# Onsager's bound, improved by the squares of the random-phase approximation: 6 electrons in 5 orbitals of vinyl fluoride with its H4–C1–C2–F dihedral at 180°

Vinyl fluoride (C₂H₃F, SMILES C=CF, with its heavy atoms numbered from the left), with its H4–C1–C2–F dihedral at 180°. Bond lengths in Å: C1–C2 1.31; C2–F 1.34. We keep 6 electrons in 5 localized RHF/6-31G orbitals, and freeze the other 18. Filled in the mean field: 1 = σ(C2–F), 2 = p(F), 3 = π(C1–C2). Empty: 4 = π*(C1–C2), 5 = σ*(C2–F). The exchange integrals (pq|pq) listed below are rounded up, to keep the repulsion positive.

H = Σ h_pq E_pq + ½ Σ (pq|rs) (E_pq E_rs − δ_qr E_ps), where E_pq = a†_p↑ a_q↑ + a†_p↓ a_q↓. It is defined by these rounded integrals, in units of 10 millihartree, with h_pq = h_qp and (pq|rs) = (qp|rs) = (rs|pq). Any others are zero.
h11 = −416, h22 = −349, h33 = −212, h44 = −193, h55 = −264, h15 = 40, h23 = −12, h24 = −19, h34 = 33
(11|11) = 91, (11|22) = 74, (11|33) = 35, (11|44) = 39, (11|55) = 72, (22|22) = 88, (22|33) = 28, (22|44) = 31, (22|55) = 58, (33|33) = 46, (33|44) = 47, (33|55) = 40, (44|44) = 50, (44|55) = 44, (55|55) = 67
(12|12) = 7, (13|13) = 1, (14|14) = 2, (15|15) = 19, (23|23) = 1, (24|24) = 3, (25|25) = 3, (34|34) = 15, (35|35) = 2, (45|45) = 3
(11|15) = −14, (11|23) = 2, (11|24) = 6, (11|34) = −10, (22|15) = −20, (22|23) = 1, (22|24) = 11, (22|34) = −6, (33|15) = 6, (33|24) = −3, (44|15) = 6, (44|24) = −3, (44|34) = −1, (55|15) = −3, (55|23) = 2, (55|24) = 3, (55|34) = −12
(12|13) = 1, (12|25) = −3, (12|35) = 1, (12|45) = −2, (13|14) = −1, (13|35) = 1, (13|45) = −1, (14|25) = −1, (14|35) = −1, (14|45) = 1, (15|23) = 1, (15|24) = −5, (15|34) = −3, (23|34) = −2, (24|34) = −1, (35|45) = −2

Proved bounds are rounded outwards, the gaps between them come from the printed numbers, and a number after “at most” is rounded up. Means, estimates and other approximate numbers below are rounded one at a time, so a list of them can miss its exact total in the last digit, and one that shows as zero may just be small. The bounds and gains that are used to compare choices come from unrounded coefficients, so a proof with rounded ones can differ from them. Choices that are combined are tuned again together, so their gains do not simply add.

The aim is to bound the lowest energy E of 6 electrons from below, by writing H as nonnegative operators plus a one-electron operator. Write E12 for E_pq with p = 1 and q = 2, n1 = E11, T12 = E12 + E21 and |A|² = A†A.

## The repulsion as a sum of squares

Measure the densities from their mean-field values: δn1 = n1 − 2, δn2 = n2 − 2, δn3 = n3 − 2, δn4 = n4 and δn5 = n5. Let X_pq be δn_p for p = q and T_pq for p < q, and W = ½ Σ (pq|rs) X_pq X_rs, summed over p ≤ q and r ≤ s. Then H − W = Σ h_pq E_pq + J − S. Here J is the mean field's Hartree potential less its Hartree energy, and S = ½ Σ (pr|rq) E_pq is the self-interaction:
J = −998 + 400 n1 + 380 n2 + 218 n3 + 234 n4 + 340 n5 − 56 T15 + 6 T23 + 28 T24 − 32 T34
S = 60 n1 + 51 n2 + 32.5 n3 + 36.5 n4 + 47 n5 − 9 T15 + 0.5 T23 + 3 T24 − 2 T34

Completing the square in each X in turn (a Cholesky factorization) writes W as a sum of squares of Hermitian operators, whose weights are all positive: δn1 46, δn2 14, δn3 16, δn4 0.91, δn5 2.4, T12 3.5, T13 0.43, T14 0.42, T15 3.9, T23 0.34, T24 0.12, T25 0.60, T34 3.2, T35 0.50, T45 0.33. Dropping W, as Onsager did, leaves
H ≥ −998 − 76 n1 − 20 n2 − 26.5 n3 + 4.5 n4 + 29 n5 − 7 T15 − 6.5 T23 + 6 T24 + 3 T34
A one-electron operator is least when the lowest eigenvectors of its matrix are filled with two electrons each. Its eigenvalues, rounded down, are −76.47, −31.45, −16.52, 5.95 and 29.46, so E ≥ −998 − 2·76.47 − 2·31.45 − 2·16.52 = −1246.88. Here and below, weights and slacks are shown rounded, but the weights' signs and the bounds on the eigenvalues were checked in exact arithmetic.

## A trial state

H is small enough to diagonalize numerically, so we use the ground state and its energy to choose a short trial state, allowing up to seven configurations and 26 determinants in all. For an upper bound, mix these configurations, where |2↑↓20⟩ means a†_1↑ a†_1↓ a†_2↑ a†_3↓ a†_4↑ a†_4↓ acting on the vacuum, and so on:
φ1 = |22200⟩
φ2 = |22020⟩
φ3 = |02202⟩
φ4 = |↑↑2↓↓⟩ − |↑↓2↑↓⟩ − |↓↑2↓↑⟩ + |↓↓2↑↑⟩
φ5 = |2↑↓20⟩ − |2↓↑20⟩
φ6 = |22↑↓0⟩ − |22↓↑0⟩
φ7 = |↑2↑↓↓⟩ − 2|↑2↓↑↓⟩ + |↑2↓↓↑⟩ + |↓2↑↑↓⟩ − 2|↓2↑↓↑⟩ + |↓2↓↑↑⟩
The determinant |22200⟩ has the energy −2·416 − 2·349 − 2·212 + 91 + 88 + 46 + 4·74 + 4·35 + 4·28 − 2·7 − 2·1 − 2·1 = −1199. By the Slater–Condon rules, the lower triangle of ⟨φi|H + 1199|φj⟩ is
φ1: 0
φ2: 15, 64
φ3: 19, 0, 242
φ4: −18, 0, −16, 850
φ5: 2, −14, 0, 10, 180
φ6: 4, 2, 0, −4, −4, 92
φ7: −18, −12, −12, 36, 18, 0, 1968
Take ψ = 200 φ1 − 44 φ2 − 15 φ3 + 4 φ4 − 6 φ5 − 7 φ6 + φ7. Then ⟨ψ|H + 1199|ψ⟩ = −228434 and ⟨ψ|ψ⟩ = 42407, so E ≤ −1199 − 228434/42407 ≤ −1204.38.

## Where the slack is

Dropping W treats every X as if it could stay at zero. But in |22200⟩ a transition density T_ia, from an orbital i to an emptier orbital a, has ⟨T_ia²⟩ = n_i − n_a, so the loss should be near ½ Σ (n_i − n_a)(ia|ia) = 2 + 19 + 3 + 3 + 15 + 2 = 44. The bounds are in fact about 42.50 apart, of which ⟨W⟩ in ψ is 34.74, and 7.75 is the one-electron operator's mean in ψ above its minimum. Rounding accounts for the remaining 0.01.

## Squares that nearly vanish on the ground state

The de-excitation E_ia gives zero on the mean-field state, so a square built around it wastes little. With a little T_ia added, w E_ia + c T_ia = (w + c) E_ia + c E_ai has the form of an annihilation operator of the random-phase approximation. For any C = Σ c_pq X_pq and w > 0,
|w E_ia + C|²/w = w E_ai E_ia + ½ (T_ia C + C T_ia) + C²/w + ½ [E_ai − E_ia, C].
The two middle terms come out of W. The commutator is a one-electron operator, by [E_pq, E_rs] = δ_qr E_ps − δ_ps E_rq. The first term has to be paid for by the gap between the two orbitals' levels, which are the coefficients of n_i and n_a in the bound on H above. The operator E_ai E_ia is at most 2, and vanishes if a is empty or i is full, so for any split w = u + v with u, v ≥ 0,
2u (2 − n_i) + 2v n_a − w E_ai E_ia ≥ 0.
Subtracting this from H raises level i by 2u and lowers level a by 2v. For an estimate take C = c T_ia alone. It uses up the term ½ K T_ia² of W, where K = (ia|ia), when c + c²/w = K/2, and its commutator c (n_a − n_i) then gains c for each electron that i has more than a. The levels meet when 2w + 2c reaches their gap Δ, which gives c = KΔ/(2K + 2Δ).

| excitation i → a | K | Δ | c | w | estimated gain |
| --- | --- | --- | --- | --- | --- |
| 1 → 4 | 2 | 80.5 | 1.0 | 39.3 | 2.0 |
| 1 → 5 | 19 | 105 | 8.04 | 44.5 | 16.1 |
| 2 → 4 | 3 | 24.5 | 1.34 | 10.9 | 2.7 |
| 2 → 5 | 3 | 49 | 1.4 | 23.1 | 2.8 |
| 3 → 4 | 15 | 31 | 5.054 | 10.4 | 10.1 |
| 3 → 5 | 2 | 55.5 | 0.97 | 26.8 | 1.9 |

Excitations that share an orbital have to share its distance from the Fermi level, so begin with the best set that share none, leaving out any that gains under a tenth as much as the largest. That is 1 → 5 and 3 → 4, for an estimated gain of 26.2. Once T_ia² is used up, W can stay positive only if its other terms with T_ia go too. So each further X_pq enters C with about (ia|pq)/(1 + 2c/w), less whatever any other squares already take of that coupling. Since all the levels have to fit around one Fermi level, we take w and its split into u and v from a numerical optimization of every coefficient, and then tune them to suit this rule for C.

For 1 → 5 take u = 28 and v = 6.4:
112 − 56 n1 + 12.8 n5 − 34.4 E51E15 ≥ 0
|34.4 E15 + C15|²/34.4 ≥ 0, with C15 = 7.73 T15 − 10 δn1 − 14 δn2 + 4.1 δn3 + 4.1 δn4 − 2.4 δn5 + 0.6 T23 − 3.5 T24 − 1.5 T34
½ [E51 − E15, C15] = −7.73 n1 + 7.73 n5 − 3.8 T15

For 3 → 4 take u = 9.1 and v = 0:
36.4 − 18.2 n3 − 9.1 E43E34 ≥ 0
|9.1 E34 + C34|²/9.1 ≥ 0, with C34 = 4.83 T34 − 5.3 δn1 − 3.5 δn2 + 0.2 δn3 − 0.3 δn4 − 5.9 δn5 − 0.4 T15 − 0.9 T23 − 0.6 T24
½ [E43 − E34, C34] = −4.83 n3 + 4.83 n4 + 0.3 T23 − 0.45 T24 + 0.25 T34

Subtract all these nonnegative operators from H. An exact Cholesky factorization confirms that what remains of W is still a sum of squares. Its terms in the T_ia² are roughly
1.0 T14² + 0.015 T15² + 1.1 T24² + 1.5 T25² + 0.041 T34² + 1.0 T35²
Dropping it leaves
H ≥ −1146.4 − 12.27 n1 − 20 n2 − 3.47 n3 − 0.33 n4 + 8.47 n5 − 3.2 T15 − 6.8 T23 + 6.45 T24 + 2.75 T34
Its eigenvalues, rounded down, are −24.47, −12.76, −1.09, 1.75 and 8.95, so E ≥ −1146.4 − 2·24.47 − 2·12.76 − 2·1.09 = −1223.04.

The lower bound is at most 18.66 below the upper bound. Evaluating each nonnegative part in ψ shows where that slack lies.

| part | slack |
| --- | --- |
| the bound on E51E15 | 0.37 |
| the square for 1 → 5 | 1.57 |
| the bound on E43E34 | 0.85 |
| the square for 3 → 4 | 0.80 |
| what remains of W | 9.75 |
| the one-electron part | 5.32 |

## What to add next

- A square for another excitation takes its exchange integral out of W, but competes for the same gaps.
- The bound on E_ai E_ia is loose when both electrons have moved from i to a. Squares of pair operators can put that slack to use. A plain square leaves a loss of K − 2c = K²/(K + Δ), which is roughly twice the pair's true correlation energy, so they should win back about half of that.
- Any sum q of the δn is an integer, so q(q + 1) ≥ 0 and q(q − 1) ≥ 0. Subtracting a multiple of the first spends some of W to lower those orbitals' levels, and of the second to raise them, which can leave more room for u and v.
- A leftover term in T_ia lets the one-electron part mix i and a without paying any repulsion. Centring the squares on another density adds that density's potential, which can cancel the term.

With every coefficient optimized numerically, the inequalities used so far would give about −1222.76. The table has a selection of candidates. The last column is how much each candidate would add to that, optimized in the same way (computed, not proved).

| candidate | evidence | gain |
| --- | --- | --- |
| a square for 1 → 4 | what remains of W's T14² term is 1.9 in ψ, and level 4 is now 11.9 above level 1 | 1.23 |
| a square for 2 → 4 | what remains of W's T24² term is 2.1 in ψ, and level 4 is now 19.7 above level 2 | 3.67 |
| a square for 2 → 5 | what remains of W's T25² term is 3.0 in ψ, and level 5 is now 28.5 above level 2 | 2.49 |
| a square for 3 → 5 | what remains of W's T35² term is 1.9 in ψ, and level 5 is now 11.9 above level 3 | 1.57 |
| pair squares for 1 → 5 | ½ K²/(K + Δ) ≈ 1.46 | 1.69 |
| pair squares for 3 → 4 | ½ K²/(K + Δ) ≈ 2.45 | 1.37 |
| a downward shift of levels 3 and 4 | now at −3.5 and −0.3 | 0.00 |
| an upward shift of levels 3 and 4 | now at −3.5 and −0.3 | 0.14 |
| new centres | T24 has the coefficient 6.5, and level 4 is now 19.7 above level 2 | 3.70 |

Go through the best candidates in order of gain, keeping each that still adds enough to those already kept, up to three now and two more in a second and last round. What counts as enough is set afresh in each round, from its best gain and the distance to the upper bound. Take new centres, a square for 2 → 4 and a square for 2 → 5, for a bound of about −1213.75.

After that the others would add: a square for 1 → 4, 1.09; a square for 3 → 5, 1.33; pair squares for 1 → 5, 1.21; pair squares for 3 → 4, 1.37; a downward shift of levels 3 and 4, 0.00; an upward shift of levels 3 and 4, 0.17.

Take pair squares for 3 → 4 and a square for 3 → 5 as well, for a bound of about −1211.04.

## The improved proof

Start again from Onsager's form of H, with new weights and with operators D in place of the C. The weights are found as before, and the D follow the same rule as the C. With that rule and the rounding, the proof can fall short of the optimized bound.

With the pair operator P_p = a_p↓ a_p↑, the bound on E_ai E_ia still holds after subtracting 2u |P_i†|² + 2v |P_a|². Put in their place 2u |P_i† + t P_a†|² + 2v |P_a + t P_i|², which nearly vanish if −t is near the amplitude for moving the pair from i to a. Since 2 (P_a†P_i + P_i†P_a) = T_ia² − 2 E_ai E_ia + n_a − n_i, 2|P_i|² ≤ n_i and 2|P_a†|² ≤ 2 − n_a, that gives
2u (2 − n_i) + 2v n_a + ½ s (T_ia² + n_a − n_i) + u t² (2 − n_a) + v t² n_i − w E_ai E_ia ≥ 0,
where s = 2 (u + v) t and w = u + v + s. We round u t² and v t² up.

For 1 → 5 take u = 35 and v = 1:
140 − 70 n1 + 2 n5 − 36 E51E15 ≥ 0
|36 E15 + D15|²/36 ≥ 0, with D15 = 7.76 T15 − 9.8 δn1 − 13.5 δn2 + 4 δn3 + 4 δn4 − 2.3 δn5 + 0.6 T23 − 3.09 T24 − 1.55 T34
½ [E51 − E15, D15] = −7.76 n1 + 7.76 n5 − 3.75 T15

For 3 → 4 take u = 7.1, v = 0 and s = 3.8, so that t ≈ 0.27:
29.42 − 16.1 n3 + 1.39 n4 + 1.9 T34² − 10.9 E43E34 ≥ 0
|10.9 E34 + D34|²/10.9 ≥ 0, with D34 = 4.02 T34 − 6.1 δn1 − 3.8 δn2 + 0.1 δn3 − 0.5 δn4 − 6.9 δn5 − 0.47 T15 − 1.1 T23 − 0.53 T24
½ [E43 − E34, D34] = −4.02 n3 + 4.02 n4 + 0.265 T23 − 0.55 T24 + 0.3 T34

For 2 → 4 take u = 5.3 and v = 0:
21.2 − 10.6 n2 − 5.3 E42E24 ≥ 0
|5.3 E24 + D24|²/5.3 ≥ 0, with D24 = 1.01 T24 + 2.7 δn1 + 6 δn2 − 1.7 δn3 − 1.7 δn4 + 1.4 δn5 − 0.45 T15 − 0.26 T34
½ [E42 − E24, D24] = −1.01 n2 + 1.01 n4 + 0.13 T23 + 3.85 T24

For 2 → 5 take u = 0 and v = 5.2:
10.4 n5 − 5.2 E52E25 ≥ 0
|5.2 E25 + D25|²/5.2 ≥ 0, with D25 = 1.21 T25 − 2 T12 − 0.7 T14
½ [E52 − E25, D25] = −1.21 n2 + 1.21 n5 − T15

For 3 → 5 take u = 0 and v = 3.5:
7 n5 − 3.5 E53E35 ≥ 0
|3.5 E35 + D35|²/3.5 ≥ 0, with D35 = 0.81 T35 + 0.7 T12 + 0.7 T13 − 0.7 T14 − 1.4 T45
½ [E53 − E35, D35] = −0.81 n3 + 0.81 n5 + 0.35 T15 + 0.7 T34

To recentre, replace each X by X − x in the D and in what remains of W, and each E_ia in its square by E_ia − x_ia/2. These squares stay nonnegative, and the commutators don't change. The x are tuned numerically along with the weights, and x_ia tends to have the opposite sign to the leftover coefficient of T_ia:
−0.04 for δn1, −0.04 for δn2, −0.14 for δn3, 0.18 for δn4, 0.04 for δn5, 0.06 for T23, −0.16 for T24, −0.08 for T34
The old squares minus the new ones is linear in the X, and joins the one-electron part. It is Σ (pq|rs) x_pq (X_rs − ½ x_rs) + ½ Σ (w − 2s) x_ia (T_ia − ½ x_ia). That comes to
7.2026 − 1.64 n1 − 3.72 n2 + 1.58 n3 + 1.94 n4 + 0.4 n5 + 2.58 T15 + 0.18 T23 − 1.504 T24 − 1.312 T34

Subtract all these nonnegative operators from H. An exact Cholesky factorization confirms that what remains of W is still a sum of squares. Its terms in the T_ia² are roughly
0.77 T14² + 0.0088 T15² + 0.0065 T24² + 0.0084 T25² + 0.018 T34² + 0.0025 T35²
Dropping it leaves
H ≥ −1181.4174 + 0.12 n1 − 10.9 n2 − 3.99 n3 + 0.02 n4 + 0.22 n5 − 0.02 T15 − 6.715 T23 + 1.196 T24 + 0.688 T34
Its eigenvalues, rounded down, are −15.13, 0.08, 0.11, 0.16 and 0.22, so E ≥ −1181.4174 − 2·15.13 + 2·0.08 + 2·0.11 = −1211.2974.

The lower bound is at most 6.92 below the upper bound. Evaluating each nonnegative part in ψ shows where that slack lies.

| part | slack |
| --- | --- |
| the bound on E51E15 | 0.39 |
| the square for 1 → 5 | 1.43 |
| the bound on E43E34 | 0.05 |
| the square for 3 → 4 | 0.14 |
| the bound on E42E24 | 0.01 |
| the square for 2 → 4 | 0.57 |
| the bound on E52E25 | 0.13 |
| the square for 2 → 5 | 0.83 |
| the bound on E53E35 | 0.09 |
| the square for 3 → 5 | 0.70 |
| what remains of W | 2.06 |
| the one-electron part | 0.52 |

## Result

So, rounding outwards, −1211.30 ≤ E ≤ −1204.38 is proved for this Hamiltonian. The window is 6.92 wide (about 69 millihartree), against the 5.38 by which the upper bound lies below the mean-field determinant. Diagonalizing in floating point gives E ≈ −1204.69, which isn't part of the proof.

# The same method for 6 electrons in 5 orbitals of vinyl fluoride with its H4–C1–C2–F dihedral at 110°

Vinyl fluoride (C₂H₃F, SMILES C=CF, with its heavy atoms numbered from the left), turned about its C1–C2 bond so that the dihedral H4–C1–C2–F is 110° (from 180°). Bond lengths in Å: C1–C2 1.31; C2–F 1.34. We keep 6 electrons in 5 localized RHF/6-31G orbitals, and freeze the other 18. Filled in the mean field: 1 = σ(C2–F), 2 = p(F), 3 = π(C1–C2). Empty: 4 = π*(C1–C2), 5 = σ*(C2–F). The exchange integrals (pq|pq) listed below are rounded up, to keep the repulsion positive.

H = Σ h_pq E_pq + ½ Σ (pq|rs) (E_pq E_rs − δ_qr E_ps), where E_pq = a†_p↑ a_q↑ + a†_p↓ a_q↓. It is defined by these rounded integrals, in millihartree, with h_pq = h_qp and (pq|rs) = (qp|rs) = (rs|pq). Any others are zero.
h11 = −4128, h22 = −3484, h33 = −2051, h44 = −2016, h55 = −2612, h12 = −50, h13 = −143, h14 = −84, h15 = 401, h23 = −113, h24 = −194, h25 = −51, h34 = 311, h35 = −13, h45 = 57
(11|11) = 904, (11|22) = 737, (11|33) = 338, (11|44) = 426, (11|55) = 694, (22|22) = 871, (22|33) = 274, (22|44) = 347, (22|55) = 558, (33|33) = 455, (33|44) = 459, (33|55) = 381, (44|44) = 504, (44|55) = 457, (55|55) = 653
(12|12) = 68, (13|13) = 8, (14|14) = 20, (15|15) = 177, (23|23) = 6, (24|24) = 33, (25|25) = 24, (34|34) = 134, (35|35) = 14, (45|45) = 29
(11|12) = 8, (11|13) = 18, (11|14) = 30, (11|15) = −143, (11|23) = 17, (11|24) = 61, (11|25) = 16, (11|34) = −102, (11|45) = −66, (22|12) = 6, (22|13) = 11, (22|14) = 42, (22|15) = −194, (22|23) = 1, (22|24) = 113, (22|25) = 27, (22|34) = −67, (22|35) = 5, (22|45) = −56, (33|12) = 11, (33|13) = 5, (33|14) = −17, (33|15) = 54, (33|23) = 1, (33|24) = −32, (33|25) = −4, (33|34) = 16, (33|35) = 3, (33|45) = 7, (44|12) = 19, (44|13) = 11, (44|14) = −19, (44|15) = 51, (44|23) = 8, (44|24) = −25, (44|25) = −4, (44|34) = −30, (44|45) = −6, (55|12) = −3, (55|13) = 8, (55|14) = 12, (55|15) = −16, (55|23) = 18, (55|24) = 23, (55|25) = 6, (55|34) = −108, (55|35) = −14, (55|45) = −26
(12|13) = 8, (12|23) = 3, (12|24) = 6, (12|25) = −29, (12|34) = −5, (12|35) = 9, (12|45) = −17, (13|14) = −8, (13|15) = 1, (13|23) = 3, (13|24) = −1, (13|25) = 2, (13|34) = −11, (13|35) = 7, (13|45) = −11, (14|15) = −36, (14|23) = −3, (14|24) = 16, (14|25) = −5, (14|34) = 5, (14|35) = −8, (14|45) = 5, (15|23) = 10, (15|24) = −54, (15|25) = −15, (15|34) = −23, (15|35) = −10, (15|45) = 29, (23|24) = −3, (23|25) = −1, (23|34) = −23, (23|35) = −1, (23|45) = −2, (24|34) = −4, (24|35) = 1, (24|45) = −11, (25|35) = 3, (25|45) = −2, (34|35) = 9, (34|45) = 10, (35|45) = −15

The aim is to bound the lowest energy E of 6 electrons from below, by writing H as nonnegative operators plus a one-electron operator.

## The repulsion as a sum of squares

Measure the densities from their mean-field values: δn1 = n1 − 2, δn2 = n2 − 2, δn3 = n3 − 2, δn4 = n4 and δn5 = n5. Then H − W = Σ h_pq E_pq + J − S.
J = −9856 + 3958 n1 + 3764 n2 + 2134 n3 + 2464 n4 + 3266 n5 + 50 T12 + 68 T13 + 110 T14 − 566 T15 + 38 T23 + 284 T24 + 78 T25 − 306 T34 + 16 T35 − 230 T45
S = 588.5 n1 + 501 n2 + 308.5 n3 + 360 n4 + 448.5 n5 + 9 T12 + 10.5 T13 + 17.5 T14 − 88 T15 + 4.5 T23 + 31.5 T24 + 10.5 T25 − 20 T34 − 0.5 T35 − 29.5 T45

Completing the square in each X in turn (a Cholesky factorization) writes W as a sum of squares of Hermitian operators, whose weights are all positive: δn1 452, δn2 135, δn3 164, δn4 15, δn5 31, T12 30, T13 2.8, T14 2.0, T15 18, T23 1.4, T24 0.89, T25 1.8, T34 12, T35 1.3, T45 0.99. Dropping W, as Onsager did, leaves
H ≥ −9856 − 758.5 n1 − 221 n2 − 225.5 n3 + 88 n4 + 205.5 n5 − 9 T12 − 85.5 T13 + 8.5 T14 − 77 T15 − 79.5 T23 + 58.5 T24 + 16.5 T25 + 25 T34 + 3.5 T35 − 143.5 T45
Its eigenvalues, rounded down, are −778.5, −306.6, −141.8, 8.3 and 306.8, so E ≥ −9856 − 2·778.5 − 2·306.6 − 2·141.8 = −12309.8.

## A trial state

H is small enough to diagonalize numerically, so we use the ground state and its energy to choose a short trial state, allowing up to seven configurations and 26 determinants in all. For an upper bound, mix these configurations, where |220↑↓⟩ means a†_1↑ a†_1↓ a†_2↑ a†_2↓ a†_4↑ a†_5↓ acting on the vacuum, and so on:
φ1 = |22200⟩
φ2 = |22020⟩
φ3 = |02202⟩
φ4 = |↑↑2↓↓⟩ − |↑↓2↑↓⟩ − |↓↑2↓↑⟩ + |↓↓2↑↑⟩
φ5 = |220↑↓⟩ − |220↓↑⟩
φ6 = |↑2↓↑↓⟩ − |↑2↓↓↑⟩ − |↓2↑↑↓⟩ + |↓2↑↓↑⟩
φ7 = |02022⟩
The determinant |22200⟩ has the energy −2·4128 − 2·3484 − 2·2051 + 904 + 871 + 455 + 4·737 + 4·338 + 4·274 − 2·68 − 2·8 − 2·6 = −11864. By the Slater–Condon rules, the lower triangle of ⟨φi|H + 11864|φj⟩ is
φ1: 0
φ2: 134, 685
φ3: 177, 0, 2313
φ4: −206, 0, −182, 8310
φ5: 18, −314, 0, 6, 1762
φ6: 62, 2, 2, −146, −338, 5122
φ7: 0, 177, 134, 0, 72, 62, 2944
Take ψ = 200 φ1 − 42 φ2 − 15 φ3 + 4 φ4 − 10 φ5 − 3 φ6 + 3 φ7. Then ⟨ψ|H + 11864|ψ⟩ = −1999273 and ⟨ψ|ψ⟩ = 42298, so E ≤ −11864 − 1999273/42298 ≤ −11911.2.

## Where the slack is

Dropping W treats every X as if it could stay at zero. But in |22200⟩ a transition density T_ia, from an orbital i to an emptier orbital a, has ⟨T_ia²⟩ = n_i − n_a, so the loss should be near ½ Σ (n_i − n_a)(ia|ia) = 20 + 177 + 33 + 24 + 134 + 14 = 402. The bounds are in fact about 398.6 apart, of which ⟨W⟩ in ψ is 317.3, and 81.2 is the one-electron operator's mean in ψ above its minimum. Rounding accounts for the remaining 0.1.

## Squares that nearly vanish on the ground state

| excitation i → a | K | Δ | c | w | estimated gain |
| --- | --- | --- | --- | --- | --- |
| 1 → 4 | 20 | 846.5 | 10 | 413 | 20 |
| 1 → 5 | 177 | 964 | 75 | 407 | 150 |
| 2 → 4 | 33 | 309 | 15 | 140 | 30 |
| 2 → 5 | 24 | 426.5 | 11.4 | 202 | 23 |
| 3 → 4 | 134 | 313.5 | 47 | 110 | 94 |
| 3 → 5 | 14 | 431 | 7 | 209 | 14 |

Excitations that share an orbital have to share its distance from the Fermi level, so begin with the best set that share none, leaving out any that gains under a tenth as much as the largest. That is 1 → 5 and 3 → 4, for an estimated gain of 244. Once T_ia² is used up, W can stay positive only if its other terms with T_ia go too. So each further X_pq enters C with about (ia|pq)/(1 + 2c/w), less whatever any other squares already take of that coupling.

For 1 → 5 take u = 260 and v = 0:
1040 − 520 n1 − 260 E51E15 ≥ 0
|260 E15 + C15|²/260 ≥ 0, with C15 = 69.3 T15 − 95 δn1 − 128 δn2 + 36 δn3 + 33 δn4 − 13 δn5 − 23 T14 + 6 T23 − 35 T24 − 10 T25 − 11.8 T34 − 6 T35 + 19 T45
½ [E51 − E15, C15] = −69.3 n1 + 69.3 n5 + 5 T12 + 3 T13 − 9.5 T14 − 41 T15 − 11.5 T45

For 3 → 4 take u = 39 and v = 0:
156 − 78 n3 − 39 E43E34 ≥ 0
|39 E34 + C34|²/39 ≥ 0, with C34 = 34.5 T34 − 40 δn1 − 28 δn2 + 7 δn3 − 10 δn4 − 39 δn5 − 2 T12 − 4 T13 + T14 − 1.8 T15 − 8 T23 − 3 T24 + 3 T35 + 4 T45
½ [E43 − E34, C34] = −34.5 n3 + 34.5 n4 − 0.5 T13 − 2 T14 + 1.5 T23 − 4 T24 + 8.5 T34 − 2 T35 + 1.5 T45

Subtract all these nonnegative operators from H. An exact Cholesky factorization confirms that what remains of W is still a sum of squares. Its terms in the T_ia² are roughly
7.9 T14² + 0.65 T15² + 12 T24² + 12 T25² + 1.4 T34² + 6.6 T35²
Dropping it leaves
H ≥ −11052 − 169.2 n1 − 221 n2 − 113 n3 + 53.5 n4 + 136.2 n5 − 14 T12 − 88 T13 + 20 T14 − 36 T15 − 81 T23 + 62.5 T24 + 16.5 T25 + 16.5 T34 + 5.5 T35 − 133.5 T45
Its eigenvalues, rounded down, are −305.2, −190.4, −32.7, −25.4 and 239.9, so E ≥ −11052 − 2·305.2 − 2·190.4 − 2·32.7 = −12108.6.

The lower bound is at most 197.4 below the upper bound.

| part | slack |
| --- | --- |
| the bound on E51E15 | 3.2 |
| the square for 1 → 5 | 24.0 |
| the bound on E43E34 | 3.9 |
| the square for 3 → 4 | 19.7 |
| what remains of W | 81.6 |
| the one-electron part | 65.1 |
| rounding of the total and of the rows above | −0.1 |

## What to add next

With every coefficient optimized numerically, the inequalities used so far would give about −12103.6. The table has a selection of candidates. The last column is how much each candidate would add to that, optimized in the same way (computed, not proved).

| candidate | evidence | gain |
| --- | --- | --- |
| a square for 1 → 4 | what remains of W's T14² term is 15 in ψ, and level 4 is now 223 above level 1 | 12.6 |
| a square for 2 → 4 | what remains of W's T24² term is 22 in ψ, and level 4 is now 275 above level 2 | 32.4 |
| a square for 2 → 5 | what remains of W's T25² term is 23 in ψ, and level 5 is now 357 above level 2 | 15.5 |
| a square for 3 → 5 | what remains of W's T35² term is 13 in ψ, and level 5 is now 249 above level 3 | 3.5 |
| pair squares for 1 → 5 | ½ K²/(K + Δ) ≈ 13.7 | 14.4 |
| pair squares for 3 → 4 | ½ K²/(K + Δ) ≈ 20.1 | 8.3 |
| a downward shift of levels 3 and 4 | now at −113 and 54 | 0.0 |
| an upward shift of levels 3 and 4 | now at −113 and 54 | 2.3 |
| new centres | T24 has the coefficient 63, and level 4 is now 275 above level 2 | 29.0 |

Take a square for 2 → 4, new centres and a square for 2 → 5, for a bound of about −12034.0.

After that the others would add: a square for 1 → 4, 7.2; a square for 3 → 5, 4.0; pair squares for 1 → 5, 12.5; pair squares for 3 → 4, 11.2; a downward shift of levels 3 and 4, 0.0; an upward shift of levels 3 and 4, 0.0.

Take pair squares for 1 → 5 as well, for a bound of about −12021.5.

## The improved proof

Start again from Onsager's form of H, with new weights and with operators D in place of the C.

For 1 → 5 take u = 239, v = 0 and s = 59, so that t ≈ 0.12:
963.4 − 507.5 n1 + 25.8 n5 + 29.5 T15² − 298 E51E15 ≥ 0
|298 E15 + D15|²/298 ≥ 0, with D15 = 49.9 T15 − 105.7 δn1 − 137.5 δn2 + 38.2 δn3 + 35.4 δn4 − 12.5 δn5 − 0.4 T12 + 0.4 T13 − 26 T14 + 6.7 T23 − 35.9 T24 − 10.4 T25 − 13.9 T34 − 7.3 T35 + 21.3 T45
½ [E51 − E15, D15] = −49.9 n1 + 49.9 n5 + 5.2 T12 + 3.65 T13 − 10.65 T14 − 46.6 T15 − 0.2 T25 + 0.2 T35 − 13 T45

For 3 → 4 take u = 30 and v = 5:
120 − 60 n3 + 10 n4 − 35 E43E34 ≥ 0
|35 E34 + D34|²/35 ≥ 0, with D34 = 33.7 T34 − 37.5 δn1 − 25.6 δn2 + 6.2 δn3 − 9.5 δn4 − 36.9 δn5 − 1.7 T12 − 3.8 T13 + 1.1 T14 − 1.6 T15 − 7.7 T23 − 1.7 T24 − 0.3 T25 + 2.8 T35 + 4 T45
½ [E43 − E34, D34] = −33.7 n3 + 33.7 n4 − 0.55 T13 − 1.9 T14 + 0.85 T23 − 3.85 T24 + 7.85 T34 − 2 T35 + 1.4 T45

For 2 → 4 take u = 33 and v = 0:
132 − 66 n2 − 33 E42E24 ≥ 0
|33 E24 + D24|²/33 ≥ 0, with D24 = 9.3 T24 + 20.5 δn1 + 49.7 δn2 − 14.2 δn3 − 11.1 δn4 + 10.6 δn5 + 3.1 T12 − 0.8 T13 + 6.1 T14 − 4 T15 − 1.4 T23 − 0.9 T25 − 1.6 T34 − 0.3 T35 − 3.5 T45
½ [E42 − E24, D24] = −9.3 n2 + 9.3 n4 − 3.05 T12 + 1.55 T14 + 0.8 T23 + 30.4 T24 + 1.75 T25 − 0.7 T34 − 0.45 T45

For 2 → 5 take u = 21 and v = 0:
84 − 42 n2 − 21 E52E25 ≥ 0
|21 E25 + D25|²/21 ≥ 0, with D25 = 8.2 T25 + 5.1 δn1 + 11.1 δn2 − 1.1 δn3 − 1.3 δn4 + 2.9 δn5 − 16.1 T12 + 1.1 T13 − 3.6 T14 − 0.7 T15 − 0.4 T23 − 0.6 T24 − 0.2 T34 + 1.4 T35 − 0.4 T45
½ [E52 − E25, D25] = −8.2 n2 + 8.2 n5 + 0.35 T12 − 8.05 T15 − 0.7 T23 + 0.2 T24 + 4.1 T25 − 0.2 T35 − 0.3 T45

To recentre, replace each X by X − x in the D and in what remains of W, and each E_ia in its square by E_ia − x_ia/2. The x are tuned numerically along with the weights, and x_ia tends to have the opposite sign to the leftover coefficient of T_ia:
−0.1 for δn1, −0.08 for δn2, −0.22 for δn3, 0.24 for δn4, 0.12 for δn5, −0.12 for T12, 0.18 for T13, −0.14 for T14, −0.08 for T15, 0.28 for T23, −0.2 for T24, −0.14 for T25, 0.04 for T34, 0.1 for T35, 0.34 for T45
The old squares minus the new ones is linear in the X, and joins the one-electron part. It is Σ (pq|rs) x_pq (X_rs − ½ x_rs) + ½ Σ (w − 2s) x_ia (T_ia − ½ x_ia). That comes to
283.0855 − 64.88 n1 − 89.84 n2 + 8.26 n3 + 7.3 n4 − 23.38 n5 − 7.6 T12 − 1.38 T13 − 9.34 T14 + 35.76 T15 + 2.6 T23 − 24.7 T24 − 2.87 T25 − 3.64 T34 − 4.88 T35 + 12.7 T45

Subtract all these nonnegative operators from H. An exact Cholesky factorization confirms that what remains of W is still a sum of squares. Its terms in the T_ia² are roughly
6.0 T14² + 0.16 T15² + 0.15 T24² + 0.21 T25² + 0.12 T34² + 6.5 T35²
Dropping it leaves
H ≥ −10872.3145 − 265.98 n1 − 185.34 n2 − 123.54 n3 + 42.3 n4 + 98.22 n5 − 19.1 T12 − 89.98 T13 + 10.16 T14 + 13.41 T15 − 77.85 T23 + 7.05 T24 + 7.98 T25 + 14.21 T34 + 0.62 T35 − 118.45 T45
Its eigenvalues, rounded down, are −331.6, −195.6, −50, −49.7 and 192.3, so E ≥ −10872.3145 − 2·331.6 − 2·195.6 − 2·50 = −12026.7145.

The lower bound is at most 115.6 below the upper bound.

| part | slack |
| --- | --- |
| the bound on E51E15 | 1.6 |
| the square for 1 → 5 | 14.9 |
| the bound on E43E34 | 3.4 |
| the square for 3 → 4 | 21.7 |
| the bound on E42E24 | 0.0 |
| the square for 2 → 4 | 12.3 |
| the bound on E52E25 | 0.0 |
| the square for 2 → 5 | 8.5 |
| what remains of W | 32.4 |
| the one-electron part | 20.7 |
| rounding of the total and of the rows above | 0.1 |

## Result

So, rounding outwards, −12026.8 ≤ E ≤ −11911.2 is proved for this Hamiltonian. The window is 115.6 millihartree wide, against the 47.2 by which the upper bound lies below the mean-field determinant. Diagonalizing in floating point gives E ≈ −11917.4, which isn't part of the proof.